Temple and Lehmann bounds for a power-law potential in the s wave

In the continuum in three dimensions, H = −∇² + V(r) (ħ = 1, mass ½), with V(r) = r^(2/3). Bound the lowest level E with ℓ = 0, using N-term polynomials in r times r e^(−0.7r) or in r² times r e^(−0.175r²) as reduced radial functions. Errors are relative to the kinetic energy.

Bounds are rounded outwards (lower ones down, upper ones up), and Temple's parameter ρ is rounded down. Errors and the gap come from the printed numbers.

Temple's bound, E ≥ ⟨H⟩ − σ²/(ρ − ⟨H⟩) with σ² = ⟨H²⟩ − ⟨H⟩², follows from (H − E)(H − ρ) ≥ 0. It needs a ρ above ⟨H⟩ and no higher than the rest of this sector's spectrum. Interval arithmetic shows V ≥ 3.7082 − 0.00511875/sinh²(0.25r) − 2.840475 sech²(0.25r). That Pöschl–Teller potential, a constant plus α²s(s − 1)/sinh²(αr) − α²b(b + 1) sech²(αr) with α = 0.25, s = 0.91 and b = 6.26, adds −α²(b − s − 2n)² to that constant for n nodes. It therefore has its second level at 3.7082 − (0.25·3.35)² ≈ 3.0068, so take ρ = 3. For reference, node counting gives 2.0223065 < E < 2.0223066, with a kinetic energy near 0.506. The tables give the N-term Ritz upper bound, that state's variance and Temple bound, and Lehmann's lower bound. Brackets give errors from the middle of the node count's interval.

For u = r e^(−0.7r), Hu/u = 1.4/r − 0.49 + r^(2/3). ⟨1/r⟩ = 0.7 and ⟨r^(2/3)⟩ ≈ 1.60300187, so ⟨H⟩ ≈ 2.09300187. The square is 1.96/r² − 1.372/r + 2.8/r^(1/3) + 0.2401 − 0.98r^(2/3) + r^(4/3), so ⟨H²⟩ ≈ 1.92080000 − 0.96040000 + 2.35641275 + 0.24010000 − 1.57094183 + 2.95643534 ≈ 4.94240626 and σ² ≈ 0.5617494. Temple subtracts 0.5617494/0.9069981 ≈ 0.6194.
With u normalized and ru added, the matrices of 1, H and H² are S ≈ [[1, 2.14286], [2.14286, 6.12245]], H ≈ [[2.093, 4.54834], [4.54834, 14.9945]] and G ≈ [[4.94241, 9.22846], [9.22846, 39.7146]]. From the unrounded entries, Ritz's equation is λ² − 5.43304λ + 6.98809 ≈ 0. Lehmann's bound, the best Temple bound in the span, is the root below ρ of det(G − ρH − λ(H − ρS)), here λ² − 15.3785λ + 26.1801 ≈ 0.
N | Ritz | its σ² | its Temple bound | Lehmann
1 | 2.094 (14%) | 0.562 | 1.473 (109%) | 1.473 (109%)
2 | 2.091 (14%) | 0.6774 | 1.345 (134%) | 1.949 (14%)
3 | 2.044 (4.3%) | 0.119 | 1.919 (20%) | 2.0150 (1.4%)
4 | 2.0245 (0.43%) | 0.0106 | 2.0136 (1.7%) | 2.0192 (0.61%)
6 | 2.02296 (0.13%) | 0.01557 | 2.007 (3.0%) | 2.0207 (0.32%)
8 | 2.022332 (0.0050%) | 0.000133 | 2.02219 (0.023%) | 2.022215 (0.018%)
At N = 8 (0.2 s), the Ritz state's innermost 1% of probability carries 11% of σ², and its outermost 1% carries 66%. The node count's ρ = 3.06 would take Lehmann's bound to 2.022263 (0.0086%).

For u = r e^(−0.175r²), Hu/u = 1.05 + r^(2/3) − 0.1225r². ⟨r^(2/3)⟩ ≈ 1.5061324 and ⟨r²⟩ = 30/7 ≈ 4.2857143, so ⟨H⟩ ≈ 2.0311324. The square is 1.1025 + 2.1r^(2/3) + r^(4/3) − 0.25725r² − 0.245r^(8/3) + 0.01500625r⁴, so ⟨H²⟩ ≈ 1.1025000 + 3.1628780 + 2.4590825 − 1.1025000 − 1.9328699 + 0.4593750 ≈ 4.148466 and σ² ≈ 0.022967. Temple subtracts 0.022967/0.96887 ≈ 0.02370.
Adding r²u gives S ≈ [[1, 4.28571], [4.28571, 30.6122]], H ≈ [[2.03113, 8.63926], [8.63926, 75.6512]] and G ≈ [[4.14847, 17.4952], [17.4952, 198.691]]. From the unrounded entries, Ritz's equation is λ² − 5.208526λ + 6.453356 ≈ 0. Lehmann's is λ² − 5.779436λ + 7.572974 ≈ 0.
N | Ritz | its σ² | its Temple bound | Lehmann
1 | 2.0312 (1.8%) | 0.0230 | 2.007 (3.0%) | 2.007 (3.0%)
2 | 2.0309 (1.7%) | 0.0232 | 2.006 (3.2%) | 2.007 (3.0%)
3 | 2.02321 (0.18%) | 0.00553 | 2.0175 (0.95%) | 2.0181 (0.83%)
4 | 2.02299 (0.14%) | 0.00442 | 2.0184 (0.77%) | 2.0186 (0.73%)
6 | 2.02247 (0.032%) | 0.00169 | 2.0207 (0.32%) | 2.0208 (0.30%)
8 | 2.022366 (0.012%) | 0.000876 | 2.02146 (0.17%) | 2.02149 (0.16%)
At N = 8 (0.1 s), the Ritz state's innermost 1% of probability carries 45% of σ², and its outermost 1% carries 6%.

With ρ = 3, the tables give at best 2.022215 ≤ E ≤ 2.022332, a gap of 0.023%.